Casimir bounds for Cr₅V₅ as a ring of 9 with one edge capped

Sites 1, 2, 4, 6, 8 are Cr³⁺ (s = 3/2); sites 3, 5, 7, 9, 10 are V⁴⁺ (s = 1/2). H = Σ J Sᵢ·Sⱼ over 11 bonds (model values, cm⁻¹):
J = 20 on 1–2, 1–9, 1–10, 2–3, 2–10, 3–4, 4–5, 5–6, 6–7, 7–8, 8–9
Bound E₀, the lowest of its 32,768 energies, by splitting H into solvable pieces.

Bounds are rounded outwards (lower ones down, upper ones up). Gaps, the slack and its shares come from the printed numbers.

If H is a sum of pieces, E₀ is at least the sum of their lowest eigenvalues. S(A) sums the spins on the sites A, so S(A)² = Σ s(s+1) + 2Σ Sᵢ·Sⱼ. Two such spins of sizes a and b, coupled to c (written a ⊗ b → c), have S(A)·S(B) = [c(c+1) − a(a+1) − b(b+1)]/2. Images are under (1 2)(3 9)(4 8)(5 7).

Minimizing each bond, E₀ ≥ −20×(3/2)×(3/2 + 1) − 10×20×(1/2)×(3/2 + 1) = −325. That would need S₁·S(2,9,10) = −3.75 − 2×1.25 = −6.25, below its minimum −5.25.

A star is a site with some of its neighbours. A linear program shares the couplings among stars:
  10 S₁·S(2,10) ≥ −10×(3/2)×(2 + 1) = −45; likewise S₂·S(1,10)
  20 S₃·S(2,4) ≥ −20×(1/2)×(3 + 1) = −40; likewise S₉·S(1,8)
  20 S₅·S(4,6) ≥ −20×(1/2)×(3 + 1) = −40; likewise S₇·S(6,8)
  10 S₁₀·S(1,2) ≥ −10×(1/2)×(3 + 1) = −20
Pairs in several pieces get their full J: 2×10 = 20 on 1–2, 1–10 (and pairs equivalent by symmetry). So E₀ ≥ −2×45 − 2×40 − 2×40 − 20 = −270. No weights do better: ⟨Sᵢ·Sⱼ⟩ = −3.5 on 1–2; −0.75 on 1–9, 2–3, 5–6, 6–7; −1 on 1–10, 2–10; −1.25 on 3–4, 4–5, 7–8, 8–9 obeys all such inequalities at this energy. But it makes S(1,2,10)² = 8.25 + 2×(−3.5 − 2×1) = −2.75, below its minimum 0.75.

Adding triangles:
  10 S(1,2,10)² ≥ 10×(1/2)×(3/2) = 7.5
  20 S₃·S(2,4) ≥ −20×(1/2)×(3 + 1) = −40; likewise S₉·S(1,8)
  20 S₅·S(4,6) ≥ −20×(1/2)×(3 + 1) = −40; likewise S₇·S(6,8)
Subtract the squares' s(s+1) terms, 20×3.75 + 10×0.75 = 82.5. So E₀ ≥ 7.5 − 2×40 − 2×40 − 82.5 = −235.

S(A)², S(B)² and S(A)·S(B) commute, so mixed pieces are solvable too, bonded or not:
  20 S₃·S(2,4) + (5/3) S(2,4)² is least at 1/2 ⊗ 3 → 5/2: 20×(−2) + (5/3)×12 = −20 [2 images]
  −(10/3) S₄·S(2,6) + (5/6) S(2,6)² is least at 3/2 ⊗ 3 → 9/2: −(10/3)×(9/2) + (5/6)×12 = −5 [2 images]
  20 S₅·S(4,6) + (5/3) S(4,6)² is least at 1/2 ⊗ 3 → 5/2: 20×(−2) + (5/3)×12 = −20 [2 images]
  −(5/3) S₆·S(1,2) + (5/8) S(1,2)² is least at 3/2 ⊗ 2 → 7/2: −(5/3)×3 + (5/8)×6 = −5/4
  20 S₁₀·S(1,2) + (75/8) S(1,2)² is least at 1/2 ⊗ 1 → 1/2: 20×(−1) + (75/8)×2 = −5/4
Pairs in several pieces get their full J: 75/4 + 5/4 = 20 on 1–2; 5/3 − 5/3 = 0 on 1–6; 10/3 − 10/3 = 0 on 1–8, 4–6 (and pairs equivalent by symmetry). Subtract the squares' s(s+1) terms, (110/3)×(15/4) = 275/2. So E₀ ≥ −2×20 − 2×5 − 2×20 − 5/4 − 5/4 − 275/2 = −230.

Any state's mean energy bounds E₀ from above. A collinear state with 2, 4, 6, 8 down frustrates 1–9, 1–10 and gives −45 − 8×15 + 2×15 = −135. In a coupled state Sᵢ acts as gᵢS(A) (projection theorem), with g = 1 at first. Joining A to B adds the energy K times the product S(A)·S(B), where K = Σ J gᵢgⱼ over the bonds between them:
  S₈ with S₉, 3/2 ⊗ 1/2 → 1: product (2 − 3.75 − 0.75)/2 = −1.25, K = 20, energy −25; g scales by (3.75 − 1.25)/2 = 5/4 and −1/4.
  S₁ with S₁₀, 3/2 ⊗ 1/2 → 1: product (2 − 3.75 − 0.75)/2 = −1.25, K = 20, energy −25; g scales by (3.75 − 1.25)/2 = 5/4 and −1/4.
  S(1,10) with S₂, 1 ⊗ 3/2 → 1/2: product (0.75 − 2 − 3.75)/2 = −2.5, K = 20×(5/4) + 20×(−1/4) = 20, energy −50; g scales by (2 − 2.5)/0.75 = −2/3 and 5/3.
  S₆ with S(8,9), 3/2 ⊗ 1 → 5/2: product (8.75 − 3.75 − 2)/2 = 1.5, K = 0, energy 0; g scales by (3.75 + 1.5)/8.75 = 3/5 and 2/5.
  S(1,2,10) with S₄, 1/2 ⊗ 3/2 → 2: product (6 − 0.75 − 3.75)/2 = 0.75, K = 0, energy 0; g scales by (0.75 + 0.75)/6 = 1/4 and 3/4.
  S(6,8,9) with S₇, 5/2 ⊗ 1/2 → 2: product (6 − 8.75 − 0.75)/2 = −1.75, K = 20×(3/5) + 20×(1/2) = 22, energy −38.5; g scales by (8.75 − 1.75)/6 = 7/6 and −1/6.
  S(1,2,4,10) with S₃, 2 ⊗ 1/2 → 3/2: product (3.75 − 6 − 0.75)/2 = −1.5, K = 20×(5/12) + 20×(3/4) = 70/3, energy −35; g scales by (6 − 1.5)/3.75 = 6/5 and −1/5.
  S(1,2,3,4,10) with S(6,7,8,9), 3/2 ⊗ 2 → 7/2: product (15.75 − 3.75 − 6)/2 = 3, K = 20×(−1/4)×(−7/60) = 7/12, energy 1.75; g scales by (3.75 + 3)/15.75 = 3/7 and 4/7.
  S(1,2,3,4,6…10) with S₅, 7/2 ⊗ 1/2 → 3: product (12 − 15.75 − 0.75)/2 = −2.25, K = 20×(27/70) + 20×(2/5) = 110/7, energy −495/14.
So E₀ ≤ −2×25 − 50 − 38.5 − 35 + 1.75 − 495/14 = −5799/28, with S = 3.

method | certified E₀ | relative gap to −221.38
11 bonds | ≥ −325.00 | 47%
+ 16 stars | ≥ −270.00 | 22%
+ 1 triangle | ≥ −235.00 | 6.2%
8 pieces as above | ≥ −230.00 | 3.9%
SDP, ⟨O†O⟩ ≥ 0 for O linear in the spins (25 moments, <0.1 s) | ≥ −336.63 | 52%
SDP, O quadratic (449 moments, 0.3 s) | ≥ −225.89 | 2.0%
collinear | ≤ −135.00 | 39%
coupled | ≤ −207.10 | 6.5%
diagonalization (blocks ≤ 970, 1 s) | −221.39 to −221.38 | 0

Uncertified ⟨Sᵢ·Sⱼ⟩, averaged over images, in the ground state (coupled state in brackets): −2.80 (−3.13) on 1–2, −0.82 (−0.27) on 1–9, −0.40 (−0.31) on 1–10, −0.98 (−1.19) on 3–4, −0.98 (−0.87) on 4–5, −0.96 (−0.98) on 5–6. The last split's slack, −221.38 + 230 = 8.62, divides among its pieces by how far their means in that state (from unrounded correlations) exceed their minima:
piece | mean | minimum | share with images
−(10/3) S₄·S(2,6) + (5/6) S(2,6)² | −3.33 | −5 | 39%
20 S₁₀·S(1,2) + 9.375 S(1,2)² | 1.7 | −1.25 | 34%
20 S₃·S(2,4) + (5/3) S(2,4)² | −19.38 | −20 | 14%
−(5/3) S₆·S(1,2) + 0.625 S(1,2)² | −0.36 | −1.25 | 10%
20 S₅·S(4,6) + (5/3) S(4,6)² | −19.903 | −20 | 2%
Rounding makes the shares total 99%.

Diagonalization finds S = 3 for the ground state. It puts other total spins, led by 2, above −219.85, so at least 1.53 cm⁻¹ higher.